Free energy of a four-colour plaquette model on the square lattice

Each site of the infinite square lattice has one of the colours a, b, c, d. Counting the distinct colours in it, each 2×2 block has Boltzmann weight 1 with one colour; 2 with two colours, three colours or four colours. Bound κ = lim Z^(1/N), where Z sums these weights on a rectangle of N sites with free boundaries. The free energy per site is −kT ln κ.

Bounds are rounded outwards (lower ones down, upper ones up). Gaps and percentages come from the printed numbers.

Let λₙ and μₙ be the growth factors of Z per row on an open strip and on a cylinder, with rows of n sites. Building Z column by column instead uses a matrix S that is symmetric, because the weights are mirror symmetric. Rayleigh's principle for S, with half of a strip as trial vector, gives κ^(n−m) ≥ λₙ/λₘ for odd m < n, and tr Sⁿ gives κⁿ ≤ μₙ for even n (Calkin–Wilf).

Each growth factor is the top eigenvalue of a transfer matrix T. Rows equivalent under spatial symmetry or any permutation of the states form one class, as do those joined by a slash, which continue alike. Entry (i, j) sums the weights of all rows of class j that can follow one of class i.

Strip of 1, on a alone: λ₁ = 4.
Strip of 2, on aa, ab: T = [7 24; 8 24], so λ₂ = (31 + √1057)/2 ≈ 31.756.
Cylinder of 2, joined both ways round, on aa, ab: T = [13 48; 16 48], so μ₂ = (61 + √4297)/2 ≈ 63.276.
Strip of 3, on aaa, aab, aba/abc: T = [13 84 144; 14 90 144; 16 96 144] has the characteristic factor x³ − 247x² − 1302x + 864, so λ₃ ≈ 252.15.
Cylinder of 3, on aaa, aab, abc: T = [25 252 192; 28 276 192; 32 288 192] maps (33, 35, 36) to (16557, 17496, 18048), so 17496/35 ≤ μ₃ ≤ 16557/33. Numerically, μ₃ ≈ 500.55.
Strip of 4, on aaaa, aaab, aaba/aabc, aabb, abab/abac/abca/abcd, abba/abbc: T = [25 156 504 72 864 252; 26 162 540 84 864 252; 28 180 540 84 864 288; 24 168 504 74 864 288; 32 192 576 96 864 288; 28 168 576 96 864 252] maps (33, 34, 35, 34, 36, 35) to (66141, 68046, 69984, 67844, 72192, 69984), so 67844/34 ≤ λ₄ ≤ 72192/36. Numerically, λ₄ ≈ 2002.1.
Cylinder of 4, on aaaa, aaab, aabb, aabc, abab/abac/abcd: T = [49 624 288 1344 1344; 52 684 336 1440 1344; 48 672 340 1440 1344; 56 720 360 1488 1344; 64 768 384 1536 1344] maps (33, 35, 35, 36, 37) to (131649, 138984, 138572, 142944, 147456), so 138572/35 ≤ μ₄ ≤ 131649/33. Numerically, μ₄ ≈ 3975.0.

Each eigenvalue lies between a Rayleigh quotient and the largest ratio (Tv)ᵢ/vᵢ of a positive vector (Collatz–Wielandt), and what follows uses those enclosures unrounded, or the exact values. The table takes the best m, and gives the least gap so far in ln κ over the estimated entropy, Δ ≈ 1.38 per site. The time at n = 5 includes finding μ₅.
n | m | κ ≥ | κ ≤ | gap/Δ | time
2 | 1 | 7.9389 | 7.9547 | 0.14% | <0.01 s
3 | 1 | 7.9396 | – | 0.14% | <0.01 s
4 | 3 | 7.9402604 | 7.9402702 | 8.9×10⁻⁵% | 0.01 s
5 | 3 | 7.9402607 | – | 8.7×10⁻⁵% | 0.03 s
6 | 5 | 7.9402611064 | 7.9402611160 | 8.8×10⁻⁸% | 0.1 s

Parity matters here: λ₃/λ₂ = 7.940290 exceeds κ and μ₃^(1/3) = 7.93993 is below κ. In ln κ, the row n = 4 lies 6.4×10⁻⁶% of Δ below the best lower bound and 8.3×10⁻⁵% above the best upper one, whereas the naive λ₄^(1/4) = 6.689 lies 12% below the lower.

Altogether 2.0719461596 ≤ ln κ ≤ 2.0719461609. Averaging each interaction independently, like Pauling, gives κ ≈ 4 × 127/64 = 7.9375, whose logarithm lies 0.025% of Δ below the lower bound.